H in a cavity of radius 1.5 and in an electric field of 6: a lower bound from the local energy, built term by term

An electron moves at distance r from a nucleus of charge 1 fixed at the origin. An electric field of 6 is parallel to z. A hard wall confines it to r ≤ 1.5. E is the ground-state energy. In atomic units
  H = −∇²/2 + V, with V = 6z − 1/r.
A large variational calculation gives E ≈ −1.56530 (computed). The task is to prove a lower bound without a basis set.

The configurations are |z| ≤ r with r ≤ 1.5. The lowest state is unique and has no nodes, so it is a function of r and z. With Δ = ∇²,
  |∇r|² = 1, |∇z|² = 1, ∇r·∇z = z/r, Δr = 2/r, Δz = 0.

The local energy of φ = exp(−S) is
  W = Hφ/φ = V + ΔS/2 − |∇S|²/2.
For any state ψ of this form, integration by parts gives ⟨ψ|H − W|ψ⟩ = ∫|∇ψ − ψ∇φ/φ|²/2 ≥ 0, so E ≥ inf W (Barta's inequality). Here S must be finite inside the region. It may have cusps, but no kink across a surface, which would add a delta function to W. W is concave in the coefficients of S, so optimizing them is a convex problem with one constraint for each configuration, and only a few constraints are active. Adding a multiple of f to S changes W at the rate Δf/2 − ∇S·∇f. It can raise the best bound by at most its coefficient times the sum of these rates, weighted by the active constraints' Lagrange multipliers. Limits are for ε → 0⁺. Where W diverges, the constraint is that its leading coefficient is not negative, and the rates are those of that coefficient. The rates use the printed coefficients. Multipliers and optimized values are only computed. The multipliers add up to 1, apart from those where W diverges, and negligible ones are left out. “Proved” means that W ≥ the bound, with its denominators cleared, was verified rigorously for all configurations by Bernstein subdivision. Proved bounds are rounded down, and the gaps and their percentages come from the bounds and E as printed.

Start with S = αr + βz + γ ln(1.5 − r), for which
  W = (α − 1)/r − β²/2 + 6z − γ/(r(1.5 − r)) − γ/(2(1.5 − r)²) − (α − γ/(1.5 − r))²/2 − βz(α − γ/(1.5 − r))/r.
With γ = −0.8, β = 1.8 and α = 0.9, E ≥ −3.21 is proved, which leaves a gap of 1.6 to the computed E.
At the optimum, the active constraints are:
  (1) r = 0.98, z = −0.98 (along −z): multiplier 0.96
  (2) r = 1.41, z = 1.41 (along +z): multiplier 0.04
Constraint (1) lies on z = −r, where
  W = (α − 1)/r − 6r − 2γ/(r(3 − 2r)) − 2γ/(3 − 2r)² − (α − β − 2γ/(3 − 2r))²/2.

Each new term comes from a scan of simple ones, with constants sized from the variational wave function. Every candidate in turn is added, with all the coefficients roughly optimized, and one is picked by how much of the gap it closes, with a penalty for a long Δf. The other candidates shown are sampled afterwards, favouring those that gain, but leaving out any that beat it or nearly tie. Pairs of the candidates shown are tried too, though some may be skipped. A pair is kept only if it looks clearly better than those tried that include the term picked and have no tiny coefficient. The search also tries dropping a term that it added earlier, or changing any constant in it. These tries are reported only when they are adopted.

Round 1. About 50 candidates are tried for a term δf, including these:
  f = r³z, Δf = 18rz.
  f = r² − z², Δf = 4.
  f = ln(1 + r² − z²), Δf = 4/(1 + r² − z²)².
  f = z³/(3 + r)², Δf = 6z/(3 + r)² − 16z³/(r(3 + r)³) + 6z³/(3 + r)⁴.
  f = r²z, Δf = 10z.
  f = z³/(0.3 + r)³, Δf = 6z/(0.3 + r)³ − 24z³/(r(0.3 + r)⁴) + 12z³/(0.3 + r)⁵.
With all the coefficients optimized again:
  f | rates at (1), (2) | weighted sum | best δ | bound
  r³z | −6.2, −110 | −10 | −0.15 | −1.97
  r² − z² | 2, 2 | 2 | 0.30 | −2.67
  ln(1 + r² − z²) | 2, 2 | 2 | 0.31 | −2.73
  z³/(3 + r)² | 0.022, −2.7 | −0.087 | −3.0 | −2.86
  r²z | −3.1, −62 | −5.5 | −0.20 | −2.27
  z³/(0.3 + r)³ | 1.5, −3.2 | 1.3 | 0.51 | −2.77
Keep r³z, so that S = αr + βz + γ ln(1.5 − r) + δr³z.
With δ = −0.146, γ = −1, β = 1.84 and α = 0.53, E ≥ −2 is proved, which leaves a gap of 0.43.
At the optimum, the active constraints are:
  (1) r = 1.08, z = −1.08 (along −z): multiplier 0.613
  (2) r = 0.21, z = 0.21 (along +z): multiplier 0.38
  (3) r = 1.41, z = −1.41 (along −z): multiplier 0.007
  (4) r = 1.5 − ε, z = ε (at the wall, at 90° to +z): ε²W → −γ²/2 − γ/2, multiplier 1.3
Constraint (2) lies on z = r, where
  W = (α − 1)/r + 6r + 9δr² − 2γ/(r(3 − 2r)) − 2γ/(3 − 2r)² − (α + β + 4δr³ − 2γ/(3 − 2r))²/2.

Round 2. About 50 candidates are tried for a term ηf, including these:
  f = z/(0.3 + r), Δf = 2z/(0.3 + r)³ − 4z/(r(0.3 + r)²).
  f = z³/r², Δf = 6z/r² − 10z³/r⁴.
  f = ln(0.3 + r), Δf = 2/(r(0.3 + r)) − 1/(0.3 + r)².
  f = rz, Δf = 4z/r.
  f = r² − z².
With all the coefficients optimized again:
  f | rates at (1), (2), (3), (4) | weighted sum | best η | bound
  z/(0.3 + r) | 0.92, −9.7, 1.6, 0 | −3.1 | −0.24 | −1.76
  z³/r² | 3.7, −13, 13, 0 | −2.6 | −0.029 | −1.93
  ln(0.3 + r) | −0.901, 1.26, −6.45, 0 | −0.12 | −0.076 | −1.97
  rz | 1.9, 0.68, 30, 0 | 1.6 | 0.24 | −1.82
  r² − z² | 2, 2, 2, 0 | 2 | 0.064 | −1.90
Keep z/(0.3 + r), so that S = αr + βz + γ ln(1.5 − r) + δr³z + ηz/(0.3 + r).
With η = −0.2, δ = −0.18, γ = −0.98, β = 2.18 and α = 0.59, E ≥ −1.77 is proved, which leaves a gap of 0.20.
At the optimum, the active constraints are:
  (1) r = 0.83, z = −0.65 (at 142° to +z): multiplier 0.89
  (2) r = 0.44, z = 0.44 (along +z): multiplier 0.06
  (3) r = 1.39, z = −1.39 (along −z): multiplier 0.04
  (4) r = 0.8, z = −0.8 (along −z): multiplier 0.01

Round 3. About 45 candidates are tried for a term ζf, including these:
  f = r²/(3 + r), Δf = 6/(3 + r) − 6r/(3 + r)² + 2r²/(3 + r)³.
  f = z³, Δf = 6z.
  f = ln(3 + r), Δf = 2/(r(3 + r)) − 1/(3 + r)².
  f = rz.
  f = z²/r, Δf = 2/r − 4z²/r³.
  f = ln(5 + r − z), Δf = 10/(r(5 + r − z)²).
The rates are left out, because not all their weighted sums are reliable.
With all the coefficients optimized again:
  f | best ζ | bound
  r²/(3 + r) | 0.57 | −1.703
  z³ | no gain (meaning under about 1% of what is left to gain)
  ln(3 + r) | −3.1 | −1.696
  rz | −0.25 | −1.721
  z²/r | no gain
  ln(5 + r − z) | −0.62 | −1.759
Keep ln(3 + r), so that S = αr + βz + γ ln(1.5 − r) + δr³z + ηz/(0.3 + r) + ζ ln(3 + r).
With ζ = −3, η = −0.17, δ = −0.17, γ = −0.986, β = 2.1822 and α = 1.3583, E ≥ −1.7 is proved, which leaves a gap of 0.13.
At the optimum, the active constraints are:
  (1) r = 0.89, z = −0.6 (at 132° to +z): multiplier 0.941
  (2) r = 1.39, z = −1.34 (at 165° to +z): multiplier 0.04
  (3) r = 0.36, z = 0.36 (along +z): multiplier 0.01
  (4) r = 0.03, z = −0.03 (along −z): multiplier 0.009

Round 4. About 35 candidates are tried for a term κf, including these:
  f = z²/(3 + r)², Δf = 2/(3 + r)² − 12z²/(r(3 + r)³) + 6z²/(3 + r)⁴.
  f = 1/(0.5 + r − z), Δf = −2/(r(0.5 + r − z)²) + 4/(0.5 + r − z)³ − 4z/(r(0.5 + r − z)³).
  f = z²/r.
  f = z³/(1 + r)², Δf = 6z/(1 + r)² − 16z³/(r(1 + r)³) + 6z³/(1 + r)⁴.
  f = z²/(1 + r)², Δf = 2/(1 + r)² − 12z²/(r(1 + r)³) + 6z²/(1 + r)⁴.
  f = ln(0.5 + r − z), Δf = 4/(r(1 + 2r − 2z)²).
  f = ln(0.3 + r).
With all the coefficients optimized again:
  f | rates at (1), (2), (3), (4) | weighted sum | best κ | bound
  z²/(3 + r)² | 0.068, −0.86, −0.16, 0.11 | 0.029 | 0.15 | −1.692
  1/(0.5 + r − z) | 0.33, 1.8, −11, −88 | −0.52 | −0.11 | −1.663
  z²/r | 1.02, −9.05, −6.14, −32.7 | 0.24 | no gain
  z³/(1 + r)² | −0.43, 5.2, −0.37, −0.080 | −0.20 | −0.061 | −1.687
  z²/(1 + r)² | 0.23, −1.9, −1.2, 0.82 | 0.14 | 0.020 | −1.694
  ln(0.5 + r − z) | −0.24, −5.6, 5.6, 56 | 0.11 | 0.21 | −1.682
  ln(0.3 + r) | −0.32, −5.3, −2.0, 98 | 0.35 | 0.057 | −1.681
Keep 1/(0.5 + r − z), so that S = αr + βz + γ ln(1.5 − r) + δr³z + ηz/(0.3 + r) + ζ ln(3 + r) + κ/(0.5 + r − z).
With κ = −0.1, ζ = −6, η = −0.03, δ = −0.16, γ = −0.98, β = 2.08 and α = 2.053, E ≥ −1.665 is proved, which leaves a gap of 0.10.

In all, S = 2.053r + 2.08z − 0.98 ln(1.5 − r) − 0.16r³z − 0.03z/(0.3 + r) − 6 ln(3 + r) − 0.1/(0.5 + r − z)
gives E ≥ −1.665. The gap is 6.1% of the first one. Optimized, all the terms give −1.663, and leaving out one that was added earlier would give:
  without r³z: −2.53
  without z/(0.3 + r): −1.664
  without ln(3 + r): −1.763